# Ruling out fractional charges with products of consecutive integers: H₁₀⁻ on a triangular lattice with spacing 0.85 Å

H₁₀⁻, on the sites (0,2), (0,3), (1,2), (1,3), (2,2), (2,3), (3,0), (3,1), (4,1), (5,0) of a triangular lattice (axes at 60°) with spacing 0.85 Å. We keep all 11 electrons, in 10 atom-centred combinations of ROHF/cc-pVDZ orbitals of the doublet. They are 1 = s(H1), 2 = s(H2), 3 = s(H3), 4 = s(H4), 5 = s(H5), 6 = s(H6), 7 = s(H7), 8 = s(H8), 9 = s(H9), 10 = s(H10). Only h_pp and the Coulomb integrals (pp|qq) are kept, with the mean field of the other repulsion integrals included in h.

H = Σ h_pq E_pq + ½ Σ (pq|rs) (E_pq E_rs − δ_qr E_ps), where E_pq = a†_p↑ a_q↑ + a†_p↓ a_q↓. It is defined by these rounded integrals, in units of 10 millihartree, with h_pq = h_qp and (pq|rs) = (qp|rs) = (rs|pq). Any others are zero.
h1,1 = −281, h2,2 = −314, h3,3 = −381, h4,4 = −359, h5,5 = −399, h6,6 = −311, h7,7 = −294, h8,8 = −369, h9,9 = −314, h10,10 = −254
(1,1|1,1) = 67, (1,1|2,2) = 43, (1,1|3,3) = 45, (1,1|4,4) = 30, (1,1|5,5) = 27, (1,1|6,6) = 21, (1,1|7,7) = 22, (1,1|8,8) = 22, (1,1|9,9) = 16, (1,1|10,10) = 14, (2,2|2,2) = 81, (2,2|3,3) = 47, (2,2|4,4) = 49, (2,2|5,5) = 32, (2,2|6,6) = 27, (2,2|7,7) = 19, (2,2|8,8) = 22, (2,2|9,9) = 17, (2,2|10,10) = 14, (3,3|3,3) = 87, (3,3|4,4) = 48, (3,3|5,5) = 51, (3,3|6,6) = 31, (3,3|7,7) = 29, (3,3|8,8) = 34, (3,3|9,9) = 23, (3,3|10,10) = 17, (4,4|4,4) = 89, (4,4|5,5) = 51, (4,4|6,6) = 45, (4,4|7,7) = 22, (4,4|8,8) = 29, (4,4|9,9) = 23, (4,4|10,10) = 17, (5,5|5,5) = 97, (5,5|6,6) = 46, (5,5|7,7) = 31, (5,5|8,8) = 55, (5,5|9,9) = 34, (5,5|10,10) = 22, (6,6|6,6) = 66, (6,6|7,7) = 21, (6,6|8,8) = 32, (6,6|9,9) = 31, (6,6|10,10) = 20, (7,7|7,7) = 65, (7,7|8,8) = 47, (7,7|9,9) = 30, (7,7|10,10) = 28, (8,8|8,8) = 102, (8,8|9,9) = 52, (8,8|10,10) = 32, (9,9|9,9) = 85, (9,9|10,10) = 46, (10,10|10,10) = 72

Proved bounds with decimals are rounded down, and the gaps between bounds come from the printed numbers. Means, estimates and other approximate numbers below are rounded one at a time, so a list of them can miss its exact total in the last digit, and one that shows as zero may just be small. The bounds and gains that are used to compare choices come from unrounded coefficients, so a proof with rounded ones can differ from them. Choices that are combined are tuned again together, so their gains do not simply add.

With no hopping, H depends only on the occupations n_p, which are 0, 1 or 2 and add up to 11:
H = Σ h_pp n_p + ½ Σ (pp|pp) n_p (n_p − 1) + Σ_{p<q} (pp|qq) n_p n_q.
Its lowest value E belongs to the best way of assigning whole electrons to the atoms' orbitals. Finding that is hard in general, and a lower bound that is to stay tight as a real molecule's bonds are pulled apart has to solve a problem of this type. The aim is to prove which assignment is best without listing them all.

## Letting the occupations be any real numbers

Eliminate n10 with the total, and complete the square in each of the others. The weights are all positive, and the constant that is left gives E ≥ −1856.98. All the squares vanish when every orbital has the same potential, as in electronegativity equalization, which happens at
n ≈ (1.18, 1.05, 1.18, 0.90, 0.99, 1.26, 1.46, 0.73, 0.99, 1.27).

## A good assignment

Rounding these so as to keep their total gives the occupations 1111112111, with the energy −1842. Now try moving one electron at a time.
From 1111112111, the best moves change the energy by 6 for 7 → 1, 11 for 7 → 3, 9 for 7 → 6 and 8 for 7 → 10. None of them lowers it, so E ≤ −1842.

## Using that they are integers

Any sum q of occupations, with signs, is an integer, so (q − k)(q − k − 1) ≥ 0 for every integer k. Products of any two of the n_p and 2 − n_p are nonnegative too. We may subtract positive multiples of these from H, so long as its quadratic part stays positive, and complete the squares again. A product can help only if it is negative where the bound is now reached. And if the proof is to be exact, the product must be zero for the best assignment.

So in each round we use the unrounded occupations to evaluate (q − k)(q − k − 1) for every short sum q, with the k that makes it lowest, and every product of two of the n_p and 2 − n_p. Each table below has up to ten of the negative ones, picked to favour those that are short, strongly negative, and zero for our assignment. Rounding their tuned multiples can make the quadratic part negative, so we try five choices of safety margin and number of decimals, and keep the first whose bound rounds up to the highest integer.

## Round 1

With sums of up to four occupations, there are 2450 products to choose from.

| product | its value there | gain, if it alone is added (computed) |
| --- | --- | --- |
| (n1 − 1)(n1 − 2) | −0.15 | 0.6 |
| (n10 − 1)(n10 − 2) | −0.20 | 1.8 |
| (n3 − 1)(n3 − 2) | −0.15 | 0.6 |
| (n6 − 1)(n6 − 2) | −0.19 | 1.2 |
| (n7 − 1)(n7 − 2) | −0.25 | 4.2 |
| n8 (n8 − 1) | −0.20 | 1.8 |
| (n1 + n10 − 2)(n1 + n10 − 3) | −0.25 | 2.4 |
| (n2 + n7 − 2)(n2 + n7 − 3) | −0.25 | 2.5 |
| (n3 + n10 − 2)(n3 + n10 − 3) | −0.25 | 2.2 |
| (n6 + n10 − 2)(n6 + n10 − 3) | −0.25 | 2.4 |

Each of these is zero for 1111112111.

Tuning all the multiples together, and leaving out those that add little, subtract
12(n1 − 1)(n1 − 2) + 13(n10 − 1)(n10 − 2) + 10(n3 − 1)(n3 − 2) + 11(n6 − 1)(n6 − 2) + 14(n7 − 1)(n7 − 2) + 14 n8 (n8 − 1)
Completing the squares exactly then gives E ≥ −1845.95.

## Round 2

With the best multiples the quadratic part becomes flat in some directions, so the bound is now reached on a whole line or plane, and what matters is a product's mean over a distribution there. The distribution that the products so far can't rule out has means and variances of about
(1.01, 1.23, 1.00, 1.04, 1.05, 1.00, 1.64, 0.89, 1.10, 1.05) and (0.01, 0.00, 0.00, 0.00, 0.01, 0.00, 0.23, 0.10, 0.02, 0.05).

| product | its mean there | gain, if it alone is added (computed) |
| --- | --- | --- |
| (n2 − 1)(n2 − 2) | −0.17 | 1.0 |
| (n1 + n2 − 2)(n1 + n2 − 3) | −0.18 | 1.2 |
| (n2 + n10 − 2)(n2 + n10 − 3) | −0.17 | 0.7 |
| (n2 + n3 − 2)(n2 + n3 − 3) | −0.18 | 0.8 |
| (n2 + n4 − 2)(n2 + n4 − 3) | −0.19 | 1.4 |
| (n2 + n5 − 2)(n2 + n5 − 3) | −0.19 | 0.7 |
| (n2 + n6 − 2)(n2 + n6 − 3) | −0.18 | 0.8 |
| (n2 + n9 − 2)(n2 + n9 − 3) | −0.19 | 0.6 |
| (n7 + n8 − 2)(n7 + n8 − 3) | −0.22 | 1.6 |
| (n1 + n7 + n8 − 3)(n1 + n7 + n8 − 4) | −0.24 | 0.8 |

Each of these is zero for 1111112111.

Tuning all the multiples together, and leaving out those that add little, subtract in all
11(n1 − 1)(n1 − 2) + 12(n10 − 1)(n10 − 2) + 12(n3 − 1)(n3 − 2) + 13(n6 − 1)(n6 − 2) + 11(n7 − 1)(n7 − 2) + 14 n8 (n8 − 1) + 4(n1 + n2 − 2)(n1 + n2 − 3) + (n2 + n10 − 2)(n2 + n10 − 3) + 6(n2 + n4 − 2)(n2 + n4 − 3) + 2(n2 + n9 − 2)(n2 + n9 − 3) + 9(n7 + n8 − 2)(n7 + n8 − 3)
Completing the squares exactly then gives E ≥ −1842.75.

## Result

Every assignment has an integer energy, so the bound can be rounded up. That proves that E = −1842 exactly for this Hamiltonian, and that no assignment is better than 1111112111. Letting the occupations be any real numbers made the first bound too low by about 150 millihartree.

# The same method for H₁₀⁻ on a triangular lattice with spacing 1.00 Å

H₁₀⁻, on the sites (0,2), (0,3), (1,2), (1,3), (2,2), (2,3), (3,0), (3,1), (4,1), (5,0) of a triangular lattice (axes at 60°) with spacing 1.00 Å. We keep all 11 electrons, in 10 atom-centred combinations of ROHF/cc-pVDZ orbitals of the doublet. They are 1 = s(H1), 2 = s(H2), 3 = s(H3), 4 = s(H4), 5 = s(H5), 6 = s(H6), 7 = s(H7), 8 = s(H8), 9 = s(H9), 10 = s(H10). Only h_pp and the Coulomb integrals (pp|qq) are kept, with the mean field of the other repulsion integrals included in h.

H = Σ h_pq E_pq + ½ Σ (pq|rs) (E_pq E_rs − δ_qr E_ps), where E_pq = a†_p↑ a_q↑ + a†_p↓ a_q↓. It is defined by these rounded integrals, in units of 10 millihartree, with h_pq = h_qp and (pq|rs) = (qp|rs) = (rs|pq). Any others are zero.
h1,1 = −261, h2,2 = −290, h3,3 = −344, h4,4 = −328, h5,5 = −361, h6,6 = −287, h7,7 = −268, h8,8 = −334, h9,9 = −285, h10,10 = −231
(1,1|1,1) = 66, (1,1|2,2) = 40, (1,1|3,3) = 41, (1,1|4,4) = 27, (1,1|5,5) = 24, (1,1|6,6) = 19, (1,1|7,7) = 19, (1,1|8,8) = 19, (1,1|9,9) = 14, (1,1|10,10) = 12, (2,2|2,2) = 78, (2,2|3,3) = 43, (2,2|4,4) = 44, (2,2|5,5) = 28, (2,2|6,6) = 24, (2,2|7,7) = 17, (2,2|8,8) = 19, (2,2|9,9) = 15, (2,2|10,10) = 12, (3,3|3,3) = 83, (3,3|4,4) = 44, (3,3|5,5) = 46, (3,3|6,6) = 27, (3,3|7,7) = 25, (3,3|8,8) = 30, (3,3|9,9) = 20, (3,3|10,10) = 15, (4,4|4,4) = 82, (4,4|5,5) = 45, (4,4|6,6) = 41, (4,4|7,7) = 19, (4,4|8,8) = 25, (4,4|9,9) = 20, (4,4|10,10) = 14, (5,5|5,5) = 89, (5,5|6,6) = 42, (5,5|7,7) = 28, (5,5|8,8) = 48, (5,5|9,9) = 30, (5,5|10,10) = 19, (6,6|6,6) = 65, (6,6|7,7) = 18, (6,6|8,8) = 28, (6,6|9,9) = 27, (6,6|10,10) = 17, (7,7|7,7) = 66, (7,7|8,8) = 43, (7,7|9,9) = 27, (7,7|10,10) = 25, (8,8|8,8) = 92, (8,8|9,9) = 46, (8,8|10,10) = 29, (9,9|9,9) = 81, (9,9|10,10) = 42, (10,10|10,10) = 71

With no hopping, H depends only on the occupations n_p, which are 0, 1 or 2 and add up to 11:
H = Σ h_pp n_p + ½ Σ (pp|pp) n_p (n_p − 1) + Σ_{p<q} (pp|qq) n_p n_q.
Its lowest value E belongs to the best way of assigning whole electrons to the atoms' orbitals.

## Letting the occupations be any real numbers

Eliminate n10 with the total, and complete the square in each of the others. The weights are all positive, and the constant that is left gives E ≥ −1730.20. All the squares vanish when every orbital has the same potential, as in electronegativity equalization, which happens at
n ≈ (1.25, 1.05, 1.05, 0.98, 0.97, 1.29, 1.35, 0.83, 0.97, 1.25).

## A good assignment

Rounding these so as to keep their total gives the occupations 1111112111, with the energy −1713. Now try moving one electron at a time.
From 1111112111, the best moves change the energy by 1 for 7 → 1, 11 for 7 → 2, 2 for 7 → 6 and 6 for 7 → 10. None of them lowers it, so E ≤ −1713.

## Round 1

With sums of up to four occupations, there are 2450 products to choose from.

| product | its value there | gain, if it alone is added (computed) |
| --- | --- | --- |
| (n1 − 1)(n1 − 2) | −0.19 | 1.3 |
| (n10 − 1)(n10 − 2) | −0.19 | 1.5 |
| (n6 − 1)(n6 − 2) | −0.21 | 1.6 |
| (n7 − 1)(n7 − 2) | −0.23 | 2.6 |
| n8 (n8 − 1) | −0.14 | 0.6 |
| (n1 + n10 − 2)(n1 + n10 − 3) | −0.25 | 3.0 |
| (n1 + n6 − 2)(n1 + n6 − 3) | −0.25 | 2.4 |
| (n1 + n7 − 2)(n1 + n7 − 3) | −0.24 | 2.1 |
| (n6 + n10 − 2)(n6 + n10 − 3) | −0.25 | 2.5 |
| (n7 + n10 − 2)(n7 + n10 − 3) | −0.24 | 2.6 |

Each of these is zero for 1111112111.

Tuning all the multiples together, and leaving out those that add little, subtract
13(n1 − 1)(n1 − 2) + 15(n10 − 1)(n10 − 2) + 14(n6 − 1)(n6 − 2) + 17(n7 − 1)(n7 − 2) + 5(n7 + n10 − 2)(n7 + n10 − 3)
Completing the squares exactly then gives E ≥ −1719.45.

## Round 2

With the best multiples the quadratic part becomes flat in some directions, so the bound is now reached on a whole line or plane, and what matters is a product's mean over a distribution there. The distribution that the products so far can't rule out has means and variances of about
(1.06, 1.20, 1.15, 1.11, 1.07, 1.00, 1.28, 0.92, 1.21, 1.00) and (0.05, 0.00, 0.00, 0.00, 0.00, 0.00, 0.20, 0.03, 0.00, 0.00).

| product | its mean there | gain, if it alone is added (computed) |
| --- | --- | --- |
| (n2 − 1)(n2 − 2) | −0.16 | 0.7 |
| (n3 − 1)(n3 − 2) | −0.13 | 0.4 |
| (n4 − 1)(n4 − 2) | −0.10 | 0.3 |
| (n9 − 1)(n9 − 2) | −0.17 | 1.0 |
| (n2 + n3 − 2)(n2 + n3 − 3) | −0.22 | 0.9 |
| (n2 + n4 − 2)(n2 + n4 − 3) | −0.21 | 1.3 |
| (n2 + n9 − 2)(n2 + n9 − 3) | −0.24 | 1.5 |
| (n3 + n9 − 2)(n3 + n9 − 3) | −0.23 | 1.1 |
| (n4 + n9 − 2)(n4 + n9 − 3) | −0.22 | 1.0 |
| (n5 + n9 − 2)(n5 + n9 − 3) | −0.20 | 0.9 |

Each of these is zero for 1111112111.

Tuning all the multiples together, and leaving out those that add little, subtract in all
15.1(n1 − 1)(n1 − 2) + 17.7(n10 − 1)(n10 − 2) + 16.2(n6 − 1)(n6 − 2) + 16.9(n7 − 1)(n7 − 2) + 4(n7 + n10 − 2)(n7 + n10 − 3) + 3.6(n2 − 1)(n2 − 2) + 6.5(n2 + n4 − 2)(n2 + n4 − 3) + 5.6(n3 + n9 − 2)(n3 + n9 − 3) + 2.8(n5 + n9 − 2)(n5 + n9 − 3)
Completing the squares exactly then gives E ≥ −1716.29.

## Round 3

With the best multiples the quadratic part becomes flat in some directions, so the bound is now reached on a whole line or plane, and what matters is a product's mean over a distribution there. The distribution that the products so far can't rule out has means and variances of about
(1.15, 1.03, 1.07, 1.06, 1.04, 1.10, 1.63, 0.85, 1.00, 1.06) and (0.12, 0.03, 0.01, 0.01, 0.00, 0.09, 0.23, 0.03, 0.03, 0.06).

| product | its mean there | gain, if it alone is added (computed) |
| --- | --- | --- |
| n8 (n8 − 1) | −0.10 | 0.1 |
| (n1 + n7 − 2)(n1 + n7 − 3) | −0.16 | 0.1 |
| (n1 − n8)(n1 − n8 − 1) | −0.18 | 0.5 |
| (n6 + n7 − 2)(n6 + n7 − 3) | −0.15 | 0.0 |
| (n6 − n8)(n6 − n8 − 1) | −0.17 | 0.1 |
| (n7 + n8 − 2)(n7 + n8 − 3) | −0.16 | 0.5 |
| (n1 + n2 − n8 − 1)(n1 + n2 − n8 − 2) | −0.22 | 0.7 |
| (n1 + n4 − n8 − 1)(n1 + n4 − n8 − 2) | −0.23 | 0.3 |
| (n1 + n7 + n8 − 3)(n1 + n7 + n8 − 4) | −0.23 | 0.5 |
| (n6 + n7 + n8 − 3)(n6 + n7 + n8 − 4) | −0.24 | 0.1 |

Each of these is zero for 1111112111.

Tuning all the multiples together, and leaving out those that add little, subtract in all
13.5(n1 − 1)(n1 − 2) + 17.9(n10 − 1)(n10 − 2) + 16(n6 − 1)(n6 − 2) + 14.8(n7 − 1)(n7 − 2) + 3.7(n7 + n10 − 2)(n7 + n10 − 3) + 6.1(n2 + n4 − 2)(n2 + n4 − 3) + 5.8(n3 + n9 − 2)(n3 + n9 − 3) + 2.4(n5 + n9 − 2)(n5 + n9 − 3) + 4.5(n7 + n8 − 2)(n7 + n8 − 3) + 4.2(n1 + n2 − n8 − 1)(n1 + n2 − n8 − 2) + 1.5(n1 + n7 + n8 − 3)(n1 + n7 + n8 − 4)
Completing the squares exactly then gives E ≥ −1715.11.

## Round 4

With the best multiples the quadratic part becomes flat in some directions, so the bound is now reached on a whole line or plane, and what matters is a product's mean over a distribution there. The distribution that the products so far can't rule out has means and variances of about
(1.11, 1.08, 1.24, 0.96, 1.00, 1.38, 1.01, 1.00, 1.10, 1.13) and (0.10, 0.00, 0.08, 0.03, 0.03, 0.23, 0.01, 0.01, 0.07, 0.11).

| product | its mean there | gain, if it alone is added (computed) |
| --- | --- | --- |
| (n3 − 1)(n3 − 2) | −0.10 | 0.1 |
| (n1 + n3 − 2)(n1 + n3 − 3) | −0.21 | 0.5 |
| (n1 + n6 − 2)(n1 + n6 − 3) | −0.22 | 0.2 |
| (n3 + n10 − 2)(n3 + n10 − 3) | −0.15 | 0.1 |
| (n3 + n5 − 2)(n3 + n5 − 3) | −0.16 | 0.3 |
| (n9 + n10 − 2)(n9 + n10 − 3) | −0.17 | 0.3 |
| (n1 + n2 + n3 − 3)(n1 + n2 + n3 − 4) | −0.23 | 0.9 |
| (n1 + n4 + n6 − 3)(n1 + n4 + n6 − 4) | −0.25 | 0.4 |
| (n1 + n5 + n6 − 3)(n1 + n5 + n6 − 4) | −0.25 | 0.2 |
| (n1 + n6 + n7 − 3)(n1 + n6 + n7 − 4) | −0.23 | 0.2 |

Each of these is zero for 1111112111.

Tuning all the multiples together, and leaving out those that add little, subtract in all
5.8(n1 − 1)(n1 − 2) + 11.6(n10 − 1)(n10 − 2) + 14.4(n6 − 1)(n6 − 2) + 13.1(n7 − 1)(n7 − 2) + 4.3(n7 + n10 − 2)(n7 + n10 − 3) + 6(n2 + n4 − 2)(n2 + n4 − 3) + 3.3(n7 + n8 − 2)(n7 + n8 − 3) + 6.9(n1 + n2 − n8 − 1)(n1 + n2 − n8 − 2) + 4.5(n1 + n7 + n8 − 3)(n1 + n7 + n8 − 4) + 2.4(n3 − 1)(n3 − 2) + 3.2(n1 + n3 − 2)(n1 + n3 − 3) + 5.3(n9 + n10 − 2)(n9 + n10 − 3) + 4.8(n1 + n2 + n3 − 3)(n1 + n2 + n3 − 4) + 2.8(n1 + n4 + n6 − 3)(n1 + n4 + n6 − 4)
Completing the squares exactly then gives E ≥ −1713.93.

## Result

Every assignment has an integer energy, so the bound can be rounded up. That proves that E = −1713 exactly for this Hamiltonian, and that no assignment is better than 1111112111. Letting the occupations be any real numbers made the first bound too low by about 172 millihartree.

# The same method for H₁₀⁻ on a triangular lattice with spacing 1.55 Å

H₁₀⁻, on the sites (0,2), (0,3), (1,2), (1,3), (2,2), (2,3), (3,0), (3,1), (4,1), (5,0) of a triangular lattice (axes at 60°) with spacing 1.55 Å. We keep all 11 electrons, in 10 atom-centred combinations of ROHF/cc-pVDZ orbitals of the doublet. They are 1 = s(H1), 2 = s(H2), 3 = s(H3), 4 = s(H4), 5 = s(H5), 6 = s(H6), 7 = s(H7), 8 = s(H8), 9 = s(H9), 10 = s(H10). Only h_pp and the Coulomb integrals (pp|qq) are kept, with the mean field of the other repulsion integrals included in h.

H = Σ h_pq E_pq + ½ Σ (pq|rs) (E_pq E_rs − δ_qr E_ps), where E_pq = a†_p↑ a_q↑ + a†_p↓ a_q↓. It is defined by these rounded integrals, in units of 10 millihartree, with h_pq = h_qp and (pq|rs) = (qp|rs) = (rs|pq). Any others are zero.
h1,1 = −206, h2,2 = −224, h3,3 = −258, h4,4 = −249, h5,5 = −269, h6,6 = −221, h7,7 = −204, h8,8 = −250, h9,9 = −215, h10,10 = −177
(1,1|1,1) = 62, (1,1|2,2) = 31, (1,1|3,3) = 32, (1,1|4,4) = 20, (1,1|5,5) = 17, (1,1|6,6) = 13, (1,1|7,7) = 13, (1,1|8,8) = 13, (1,1|9,9) = 9, (1,1|10,10) = 8, (2,2|2,2) = 68, (2,2|3,3) = 31, (2,2|4,4) = 33, (2,2|5,5) = 20, (2,2|6,6) = 17, (2,2|7,7) = 11, (2,2|8,8) = 13, (2,2|9,9) = 10, (2,2|10,10) = 8, (3,3|3,3) = 73, (3,3|4,4) = 32, (3,3|5,5) = 33, (3,3|6,6) = 19, (3,3|7,7) = 17, (3,3|8,8) = 20, (3,3|9,9) = 13, (3,3|10,10) = 10, (4,4|4,4) = 68, (4,4|5,5) = 31, (4,4|6,6) = 30, (4,4|7,7) = 13, (4,4|8,8) = 17, (4,4|9,9) = 13, (4,4|10,10) = 9, (5,5|5,5) = 69, (5,5|6,6) = 31, (5,5|7,7) = 20, (5,5|8,8) = 33, (5,5|9,9) = 19, (5,5|10,10) = 13, (6,6|6,6) = 62, (6,6|7,7) = 13, (6,6|8,8) = 19, (6,6|9,9) = 17, (6,6|10,10) = 11, (7,7|7,7) = 62, (7,7|8,8) = 32, (7,7|9,9) = 19, (7,7|10,10) = 17, (8,8|8,8) = 72, (8,8|9,9) = 32, (8,8|10,10) = 19, (9,9|9,9) = 70, (9,9|10,10) = 33, (10,10|10,10) = 65

With no hopping, H depends only on the occupations n_p, which are 0, 1 or 2 and add up to 11:
H = Σ h_pp n_p + ½ Σ (pp|pp) n_p (n_p − 1) + Σ_{p<q} (pp|qq) n_p n_q.
Its lowest value E belongs to the best way of assigning whole electrons to the atoms' orbitals.

## Letting the occupations be any real numbers

Eliminate n10 with the total, and complete the square in each of the others. The weights are all positive, and the constant that is left gives E ≥ −1395.42. All the squares vanish when every orbital has the same potential, as in electronegativity equalization, which happens at
n ≈ (1.23, 1.07, 0.96, 1.06, 1.04, 1.22, 1.19, 1.01, 1.04, 1.18).

## A good assignment

Rounding these so as to keep their total gives the occupations 2111111111, with the energy −1377. Now try moving one electron at a time.
From 2111111111, the best moves change the energy by 5 for 1 → 4, −1 for 1 → 6, 1 for 1 → 7 and 4 for 1 → 10. Take 1 → 6.
From 1111121111, the best moves change the energy by 1 for 6 → 1, 6 for 6 → 4, 2 for 6 → 7 and 5 for 6 → 10. None of them lowers it, so E ≤ −1378.

## Round 1

With sums of up to four occupations, there are 2450 products to choose from.

| product | its value there | gain, if it alone is added (computed) |
| --- | --- | --- |
| (n1 − 1)(n1 − 2) | −0.18 | 1.2 |
| (n10 − 1)(n10 − 2) | −0.15 | 0.8 |
| (n6 − 1)(n6 − 2) | −0.17 | 1.0 |
| (n7 − 1)(n7 − 2) | −0.15 | 0.8 |
| (n1 + n10 − 2)(n1 + n10 − 3) | −0.24 | 2.2 |
| (n1 + n6 − 2)(n1 + n6 − 3) | −0.25 | 2.4 |
| (n1 + n7 − 2)(n1 + n7 − 3) | −0.24 | 2.3 |
| (n6 + n10 − 2)(n6 + n10 − 3) | −0.24 | 2.0 |
| (n6 + n7 − 2)(n6 + n7 − 3) | −0.24 | 2.0 |
| (n7 + n10 − 2)(n7 + n10 − 3) | −0.23 | 2.0 |

Each of these is zero for 1111121111.

Tuning all the multiples together, and leaving out those that add little, subtract
14(n1 − 1)(n1 − 2) + 14(n10 − 1)(n10 − 2) + 13(n6 − 1)(n6 − 2) + 14(n7 − 1)(n7 − 2)
Completing the squares exactly then gives E ≥ −1389.84.

## Round 2

With the best multiples, the squares now vanish at n ≈ (1.00, 1.22, 1.08, 1.17, 1.15, 1.00, 1.00, 1.15, 1.23, 1.00).

| product | its value there | gain, if it alone is added (computed) |
| --- | --- | --- |
| (n2 − 1)(n2 − 2) | −0.17 | 1.3 |
| (n4 − 1)(n4 − 2) | −0.14 | 0.6 |
| (n5 − 1)(n5 − 2) | −0.13 | 0.5 |
| (n8 − 1)(n8 − 2) | −0.13 | 0.5 |
| (n9 − 1)(n9 − 2) | −0.18 | 1.6 |
| (n2 + n4 − 2)(n2 + n4 − 3) | −0.24 | 2.5 |
| (n2 + n9 − 2)(n2 + n9 − 3) | −0.25 | 2.1 |
| (n4 + n9 − 2)(n4 + n9 − 3) | −0.24 | 1.8 |
| (n5 + n9 − 2)(n5 + n9 − 3) | −0.24 | 1.7 |
| (n8 + n9 − 2)(n8 + n9 − 3) | −0.24 | 2.5 |

Each of these is zero for 1111121111.

Tuning all the multiples together, and leaving out those that add little, subtract in all
16(n1 − 1)(n1 − 2) + 19(n10 − 1)(n10 − 2) + 18(n6 − 1)(n6 − 2) + 18(n7 − 1)(n7 − 2) + 11(n2 − 1)(n2 − 2) + 9(n4 − 1)(n4 − 2) + 9(n5 − 1)(n5 − 2) + 7(n8 − 1)(n8 − 2) + 8(n9 − 1)(n9 − 2) + 5(n8 + n9 − 2)(n8 + n9 − 3)
Completing the squares exactly then gives E ≥ −1382.96.

## Round 3

With the best multiples the quadratic part becomes flat in some directions, so the bound is now reached on a whole line or plane, and what matters is a product's mean over a distribution there. The distribution that the products so far can't rule out has means and variances of about
(1.14, 1.05, 1.20, 1.07, 1.02, 1.21, 1.09, 1.03, 1.09, 1.09) and (0.12, 0.05, 0.01, 0.07, 0.02, 0.17, 0.09, 0.03, 0.08, 0.09).

| product | its mean there | gain, if it alone is added (computed) |
| --- | --- | --- |
| (n3 − 1)(n3 − 2) | −0.15 | 0.6 |
| (n1 + n3 − 2)(n1 + n3 − 3) | −0.16 | 0.8 |
| (n1 + n6 − 2)(n1 + n6 − 3) | −0.21 | 0.2 |
| (n3 + n4 − 2)(n3 + n4 − 3) | −0.17 | 1.0 |
| (n3 + n5 − 2)(n3 + n5 − 3) | −0.17 | 0.7 |
| (n3 + n9 − 2)(n3 + n9 − 3) | −0.17 | 0.3 |
| (n4 + n6 − 2)(n4 + n6 − 3) | −0.18 | 0.5 |
| (n6 + n9 − 2)(n6 + n9 − 3) | −0.18 | 0.1 |
| (n1 + n2 + n3 − 3)(n1 + n2 + n3 − 4) | −0.24 | 1.5 |
| (n1 + n5 + n6 − 3)(n1 + n5 + n6 − 4) | −0.23 | 0.4 |

Each of these is zero for 1111121111.

Tuning all the multiples together, and leaving out those that add little, subtract in all
16(n1 − 1)(n1 − 2) + 19(n10 − 1)(n10 − 2) + 16(n6 − 1)(n6 − 2) + 18(n7 − 1)(n7 − 2) + 10(n2 − 1)(n2 − 2) + 8(n4 − 1)(n4 − 2) + 6(n5 − 1)(n5 − 2) + 6(n8 − 1)(n8 − 2) + 8(n9 − 1)(n9 − 2) + 5(n8 + n9 − 2)(n8 + n9 − 3) + 3(n3 + n4 − 2)(n3 + n4 − 3) + 3(n3 + n5 − 2)(n3 + n5 − 3) + 3(n4 + n6 − 2)(n4 + n6 − 3) + 7(n1 + n2 + n3 − 3)(n1 + n2 + n3 − 4)
Completing the squares exactly then gives E ≥ −1380.67.

## Round 4

With the best multiples the quadratic part becomes flat in some directions, so the bound is now reached on a whole line or plane, and what matters is a product's mean over a distribution there. The distribution that the products so far can't rule out has means and variances of about
(1.18, 1.02, 1.00, 1.04, 1.06, 1.30, 1.18, 1.05, 1.09, 1.09) and (0.15, 0.02, 0.00, 0.04, 0.06, 0.21, 0.15, 0.05, 0.08, 0.08).

| product | its mean there | gain, if it alone is added (computed) |
| --- | --- | --- |
| (n1 + n7 − 2)(n1 + n7 − 3) | −0.16 | 0.1 |
| (n5 + n6 − 2)(n5 + n6 − 3) | −0.17 | 0.3 |
| (n6 + n9 − 2)(n6 + n9 − 3) | −0.19 | 0.1 |
| (n7 + n8 − 2)(n7 + n8 − 3) | −0.15 | 0.3 |
| (n9 + n10 − 2)(n9 + n10 − 3) | −0.14 | 0.3 |
| (n1 + n6 + n7 − 3)(n1 + n6 + n7 − 4) | −0.19 | 0.0 |
| (n1 + n7 + n10 − 3)(n1 + n7 + n10 − 4) | −0.23 | 0.2 |
| (n1 + n7 − n5 − 1)(n1 + n7 − n5 − 2) | −0.21 | 0.1 |
| (n4 + n6 + n9 − 3)(n4 + n6 + n9 − 4) | −0.21 | 0.1 |
| (n5 + n6 + n9 − 3)(n5 + n6 + n9 − 4) | −0.23 | 0.2 |

Each of these is zero for 1111121111.

Tuning all the multiples together, and leaving out those that add little, subtract in all
15.2(n1 − 1)(n1 − 2) + 17.7(n10 − 1)(n10 − 2) + 14.1(n6 − 1)(n6 − 2) + 16.7(n7 − 1)(n7 − 2) + 9.5(n2 − 1)(n2 − 2) + 4.8(n4 − 1)(n4 − 2) + 7.3(n5 − 1)(n5 − 2) + 7(n8 − 1)(n8 − 2) + 8.7(n9 − 1)(n9 − 2) + 3.8(n8 + n9 − 2)(n8 + n9 − 3) + 5(n3 + n4 − 2)(n3 + n4 − 3) + 2(n3 + n5 − 2)(n3 + n5 − 3) + 4(n4 + n6 − 2)(n4 + n6 − 3) + 7.6(n1 + n2 + n3 − 3)(n1 + n2 + n3 − 4) + 0.7(n1 + n7 − 2)(n1 + n7 − 3) + 4.5(n5 + n6 − 2)(n5 + n6 − 3) + 4.1(n7 + n8 − 2)(n7 + n8 − 3) + 4.8(n9 + n10 − 2)(n9 + n10 − 3) + 1.9(n1 + n7 + n10 − 3)(n1 + n7 + n10 − 4)
Completing the squares exactly then gives E ≥ −1378.23.

## Result

Every assignment has an integer energy, so the bound can be rounded up. That proves that E = −1378 exactly for this Hamiltonian, and that no assignment is better than 1111121111. Letting the occupations be any real numbers made the first bound too low by about 174 millihartree.